The saturation field of the spin-3/2 Heisenberg chain with single-ion anisotropy and biquadratic exchange

Each site n ∈ ℤ has a spin Sₙ of length 3/2 (ħ = 1), and

H = H₀ − h Sᶻ_total, with H₀ = Σₙ [Sₙ·Sₙ₊₁ − 0.25 (Sᶻₙ)² − 0.1 (Sₙ·Sₙ₊₁)²].

Bracket h_sat, the least h at which the polarized state is a ground state.

Bounds and percentage ranges are rounded outwards (lower ends down, upper ends up). Excesses come from the printed numbers.

The polarized state has ⟨H₀⟩ = 9/4 − 0.25 × 9/4 − 0.1 × 81/16 = 1.18125 per site. A magnon (one spin lowered by a step) of momentum k costs h + T(k), with T(k) = −2.05 + 2.55 cos k.

With u = cos k, h + T = h + 2.55u − 2.05. This is h + 0.5 at k = 0 and h − 4.6 at k = π. Over all k, the largest root in h occurs at k = π. Below it a magnon lowers the energy, so h_sat ≥ h₁ = 4.6, where h + T = 2.55(u + 1).

N magnons that change H₀ by E prove h_sat ≥ −E/N. A site named twice is lowered twice. On Bloch sums of the magnon pairs S₁S₁, S₁S₂, S₁S₃ and S₁S₄ with momentum 0, H₀ changes by [[−5.8, 2.1√3, 0, 0], [2.1√3, −3.65, 2.55, 0], [0, 2.55, −4.1, 2.55], [0, 0, 2.55, −4.1]], with lowest level at most −9.2152, so h_sat ≥ 4.6076, above h₁. Each row below limits the span from the first magnon to the last, in sites, which cramps the larger N.

N | greatest span | states | momentum | mean span | h_sat ≥ | above h₁?
2 | 48 | 49 | 0 | 1.8 | 4.6789 | yes
3 | 24 | 325 | π | 5.8 | 4.6737 | yes
4 | 12 | 454 | 0 | 6.6 | 4.6663 | yes
5 | 8 | 478 | π | 5.6 | 4.5832 | no
6 | 6 | 392 | 0 | 4.8 | 4.3672 | no

The two magnons favour S₁S₁ (29%), S₁S₂ (28%) and S₁S₃ (17%), with the rest spread over other configurations. A matrix-product state of bond dimension 16 has ⟨H₀⟩ ≤ −0.16327 and ⟨Sᶻ⟩ ≥ 1.21343 per site, which gives h_sat ≥ (1.18125 + 0.16327)/(1.5 − 1.21343) ≥ 4.6917.

From above, H is the sum of the translates of

K = S₁·S₂ − (1/8) [(Sᶻ₁)² + (Sᶻ₂)²] − (1/10) (S₁·S₂)² − h[(1/2) (Sᶻ₁ + Sᶻ₂)],

whose polarized state lies below all its states with 1, 2, 3 and 4 magnons beyond h ≈ 4.600, 4.903, 4.443 and 2.451 respectively (no larger number needs more than the highest of these), so h_sat ≤ 4.903. Longer runs of sites, and added terms that cancel between translates, give these upper bounds:

cluster | equal shares | best terms added | excess over 4.6917 | time
S₁S₂ | 4.903 | 4.903 | 4.5% | 0.06 s
S₁S₂S₃ | 5.625 | 4.822 | 2.8% | 0.1 s
S₁…S₄ | 5.601 | 4.778 | 1.8% | 0.3 s

So 4.6917 ≤ h_sat ≤ 4.778, which exceeds h₁ by 1.9 to 3.9%. The lower bound comes from the matrix-product state, and the upper from the row S₁…S₄, by separate certificates that are not printed.

With coupling g on (Sₙ·Sₙ₊₁)², and 2, 3 and 4 magnons kept within spans of only 32, 16 and 10 sites, which can understate or hide their binding:

g | h₁ | reached at | from 2 to 4 magnons | best upper bound on S₁…S₄
−0.05 | 5.05 | k = π | not needed | 5.0501
−0.15 | 4.15 | k = π | 4.5878 (N = 3) | 4.7379
−0.2 | 3.7 | k = π | 4.6609 (N = 3) | 4.8341
−0.3 | 2.8 | k = π | 4.9478 (N = 3) | 5.0902
−0.4 | 1.9 | k = π | 5.2898 (N = 3) | 5.3996